Bounds along a uniform stretch of He₃⁴⁺ (line)

Two electrons move in the continuum around fixed nuclei: He(1), He(2) and He(3) lie on a line in that order, with spacing R. In atomic units Ĥ = h₁ + h₂ + 1/r₁₂ + 10/R, with h = −∇²/2 − 2/r_He(1) − 2/r_He(2) − 2/r_He(3), and the last term of Ĥ is the Coulomb energy among the centres. The point group is D∞h, of whose rotations about the z axis only multiples of 45° are used to sort the states. Enclose the lowest singlet and triplet at R = 0.8, 1.25 and 2, and the two-electron levels between those sizes.

Bounds are rounded outwards (lower ones down, upper ones up), with a²L rounded down and the tangents' coefficients up. Gaps come from the printed numbers.

Certified lower bounds on the lowest few levels of h are:

R | 1σg | 1σu | 2σg | 1πu
0.8 | −6.947 | −5.021 | −3.137 | −3.215
1.25 | −5.338 | −4.321 | −3.458 | −2.687
2 | −4.063 | −3.536 | −3.349 | −2.134

The electrons' repulsion is positive, so filling those levels gives a lower bound, called bare. Bazley's bound restores part of the repulsion, by the Cauchy–Schwarz inequality 1/r₁₂ ≥ (Q r₁₂ Q)⁻¹ on a set Q of orbital pairs. Correlated Gaussians give the upper bound. If that lies below Bazley's bound ρ on the next level of the same symmetry (or a later one, if several are treated together), their residual, weighted by the inverse kinetic energy, gives a third lower bound (Temple and Lehmann). The lowest singlet has no node and so is totally symmetric, while for other spins the lower bounds are taken over every symmetry and Gaussians are tried in the likeliest. The leading configurations' weights are uncertified. These first tables omit the Coulomb energy among the centres, and give in brackets the gap to the upper bound as a share of the trial function's mean electron repulsion W.

R | lowest singlet found | W | bare | Bazley | ρ | best enclosure
0.8 | ¹Σg⁺ (1σg)² 97% | 1.258 | −13.894 | −12.596 (5.1%) | −9.258 | [−12.53245113, −12.53244715] (0.00032%)
1.25 | ¹Σg⁺ (1σg)² 94% | 0.928 | −10.676 | −9.667 (4.7%) | −8.064 | [−9.6233693, −9.6233591] (0.0011%)
2 | ¹Σg⁺ (1σg)² 73%, 1σg 2σg 22% | 0.607 | −8.126 | −7.338 (5.5%) | −6.761 | [−7.3046307, −7.3045932] (0.0062%)

R | lowest triplet found | W | bare | Bazley | ρ | best enclosure
0.8 | ³Σu⁺ 1σg 1σu over 99% | 0.805 | −11.968 | −11.148 (1.3%) | −8.458 | [−11.13767214, −11.13766760] (0.00056%)
1.25 | ³Σu⁺ 1σg 1σu 98% | 0.595 | −9.659 | −9.046 (1.4%) | −7.237 | [−9.03755409, −9.03754830] (0.00097%)
2 | ³Σu⁺ 1σg 1σu 96% | 0.418 | −7.599 | −7.161 (2.0%) | −6.557 | [−7.1528079, −7.1527869] (0.0050%)

R | triplet − singlet with Bazley's bounds | with the best
0.8 | [1.38444715, 1.45833240] | [1.39477501, 1.39478353]
1.25 | [0.5773591, 0.62945170] | [0.58580501, 0.58582100]
2 | [0.1435932, 0.1852131] | [0.1517853, 0.1518438]

Scaling lengths by R turns R²Ĥ into a kinetic energy plus R times a fixed potential, so for the total energy R²E is concave. At each size a, adding the centres' unrounded energy gives totals L ≤ E ≤ U. Chords of a²L bound R²E from below, and the trial function, of kinetic energy T, gives the tangent a²T + a(U − T)R from above. U is raised by 0.0001, which covers the rounding of T for R ≥ a/2.

a | singlet [L, U] | T | a²L | tangent | halfway to the next size
0.8 | [−0.0325, −0.0323] | 5.3317 | −0.0208 | 3.4123 − 4.2912R | E(1.025) ∈ [−1.22, −0.95]
1.25 | [−1.6234, −1.6232] | 3.8344 | −2.5366 | 5.9913 − 6.8220R | E(1.625) ∈ [−2.23, −1.92]
2 | [−2.3047, −2.3044] | 3.2828 | −9.2188 | 13.1312 − 11.1744R | —

a | triplet [L, U] | T | a²L | tangent | halfway to the next size
0.8 | [1.3623, 1.3625] | 6.3434 | 0.8718 | 4.0598 − 3.9847R | E(1.025) ∈ [−0.36, −0.04]
1.25 | [−1.0376, −1.0374] | 4.5467 | −1.6213 | 7.1043 − 6.9801R | E(1.625) ∈ [−1.94, −1.60]
2 | [−2.1529, −2.1526] | 3.7372 | −8.6116 | 14.9488 − 11.7796R | —